Thermal correlation of the spin-½ XXZ model on the square lattice with two types of bond at T = 12

The infinite square lattice has sites A and B in each cell (x,y). With a bare letter meaning cell 0, the bonds of type 1 are the translates of A–A(0,1), A–B and B–B(0,1); those of type 2 are the translates of A–B(−1,0). Each site has Pauli matrices X, Y, Z, and H is the sum of XᵢXⱼ + YᵢYⱼ − 2 ZᵢZⱼ over bonds of type 1 and 2 XᵢXⱼ + 2 YᵢYⱼ − 4 ZᵢZⱼ over bonds of type 2. Bound ⟨Z₁Z₂⟩, where spin 1 is on A and spin 2 is on B(−1,0), in any equilibrium state at temperature T = 12 that has all of H's symmetries.

Bounds are rounded outwards (lower ones down, upper ones up), unless marked "about". Gaps come from the printed numbers.

In equilibrium no local operator a can lower the free energy, which gives the energy–entropy balance ⟨a†[H,a]⟩/T ≥ ⟨a†a⟩ ln(⟨a†a⟩/⟨aa†⟩). The right side is convex, and so at least its tangent (1 + t)⟨a†a⟩ − c⟨aa†⟩ whenever c ≥ eᵗ.

Number the nearby sites 3 = A(0,1), 4 = A(0,−1), 5 = B, 6 = A(−1,0), 7 = B(−1,1), 8 = B(−1,−1). Then [H, X₁] = −2iZ₁Y₃ − 2iZ₁Y₄ − 4iY₁Z₃ − 4iY₁Z₄ − 2iZ₁Y₅ − 4iY₁Z₅ − 4iZ₁Y₂ − 8iY₁Z₂ and [H, Z₁] = −2iY₁X₃ − 2iY₁X₄ + 2iX₁Y₃ + 2iX₁Y₄ − 2iY₁X₅ + 2iX₁Y₅ − 4iY₁X₂ + 4iX₁Y₂, and so on. Symmetry, with complex conjugation, reduces the averages needed below to m₁ = ⟨Z₁Z₂⟩, m₂ = ⟨X₁X₂⟩, m₃ = ⟨X₁X₅⟩, m₄ = ⟨Z₁Z₅⟩, m₅ = ⟨X₁X₃⟩, m₆ = ⟨Z₁Z₃⟩, m₇ = ⟨X₂X₅⟩, m₈ = ⟨X₂X₃⟩, m₉ = ⟨Z₂Z₅⟩ and m₁₀ = ⟨Z₂Z₃⟩. Each inequality is scaled to whole numbers.

For a lower bound:
a = X₂ + X₁ + iY₁Z₂ + iZ₁Y₂ has ⟨a†a⟩ = 4 − 4m₁ + 8m₂, ⟨aa†⟩ = 4 + 4m₁ and ⟨a†[H,a]⟩ = −48 + 48m₁ − 96m₂ − 16m₃ + 16m₄ − 32m₅ + 32m₆ − 16m₇ − 32m₈ − 16m₉ − 32m₁₀, and with t = 1/4, c = 9/7 gives −81 + 297m₁ − 378m₂ − 28m₃ + 28m₄ − 56m₅ + 56m₆ − 28m₇ − 56m₈ − 28m₉ − 56m₁₀ ≥ 0.
a = X₂ − X₁ − iY₁Z₂ + iZ₁Y₂ has ⟨a†a⟩ = 4 − 4m₁ − 8m₂, ⟨aa†⟩ = 4 + 4m₁ and ⟨a†[H,a]⟩ = −16 + 16m₁ + 32m₂ − 16m₃ + 16m₄ − 32m₅ + 32m₆ + 16m₇ + 32m₈ − 16m₉ − 32m₁₀, and with t = 1, c = 11/4 gives 5 + 61m₁ + 56m₂ − 4m₃ + 4m₄ − 8m₅ + 8m₆ + 4m₇ + 8m₈ − 4m₉ − 8m₁₀ ≥ 0.
The positive operator (1 + Z₂Z₃)(1 − Z₁Z₃) gives 1 − m₁ − m₆ + m₁₀ ≥ 0.
The positive operator (1 + X₁X₃)(1 + Y₁Y₃) gives 1 + 2m₅ − m₆ ≥ 0.
The positive operator (1 + X₁X₅)(1 + Y₁Y₅) gives 1 + 2m₃ − m₄ ≥ 0.
Added with weights 3, 20, 162, 162, 81, these make 262 + 1949m₁ − 14m₂ − 2m₃ + 83m₄ − 4m₅ + 4m₆ − 4m₇ − 8m₈ − 164m₉ − 166m₁₀ ≥ 0. As no m exceeds 1 in size, m₁ ≥ −711/1949, about −0.365.

For an upper bound:
a = X₂ − X₁ + iY₁Z₂ − iZ₁Y₂ has ⟨a†a⟩ = 4 + 4m₁, ⟨aa†⟩ = 4 − 4m₁ − 8m₂ and ⟨a†[H,a]⟩ = 16 + 16m₁ − 16m₃ + 16m₄ − 32m₅ + 32m₆ + 16m₉ + 32m₁₀, and with t = 3/2, c = 9/2 gives 7 − 20m₁ − 27m₂ − m₃ + m₄ − 2m₅ + 2m₆ + m₉ + 2m₁₀ ≥ 0.
a = X₂ + X₁ − iY₁Z₂ − iZ₁Y₂ has ⟨a†a⟩ = 4 + 4m₁, ⟨aa†⟩ = 4 − 4m₁ + 8m₂ and ⟨a†[H,a]⟩ = 48 + 48m₁ − 16m₃ + 16m₄ − 32m₅ + 32m₆ + 16m₉ + 32m₁₀, and with t = 2, c = 15/2 gives 33 − 57m₁ + 90m₂ − 2m₃ + 2m₄ − 4m₅ + 4m₆ + 2m₉ + 4m₁₀ ≥ 0.
The positive operator (1 + X₁X₃)(1 + Y₁Y₃) gives 1 + 2m₅ − m₆ ≥ 0.
The positive operator (1 + X₁X₅)(1 + Y₁Y₅) gives 1 + 2m₃ − m₄ ≥ 0.
Added with weights 10, 3, 16, 8, these make 193 − 371m₁ + 8m₄ + 16m₆ + 16m₉ + 32m₁₀ ≥ 0. As no m exceeds 1 in size, m₁ ≤ 5/7.

Imposing this for every a on k connected sites, at 12 equally spaced t up to ±1.1, with stationarity and positive density matrices on k + 1 sites, is a semidefinite program. Gaps are relative to a 14-site cluster's uncertified 0.31.
k | shapes of k sites | unknown averages | m₁ ≥ | m₁ ≤ | gap | time
1 | 1 | 6 | −1.000 | 1.000 | 645% | 0.08 s
2 | 3 | 14 | −0.066 | 0.634 | 226% | 0.2 s
3 | 4 | 169 | 0.069 | 0.507 | 141% | 3 s

At k = 3, the range is [−1.000, 1.000] without the balance inequalities, [−0.038, 1.000] with only the negative t, [0.051, 0.508] with only the positive t, and [0.065, 0.533] with four t up to ±0.9. Leaving out stationarity changes neither end by as much as 0.001. At other temperatures, with the t spaced to suit, it is [0.069, 0.093] at T = 48, [0.099, 0.214] at T = 24, [−0.089, 0.878] at T = 6 and [−0.412, 0.991] at T = 3.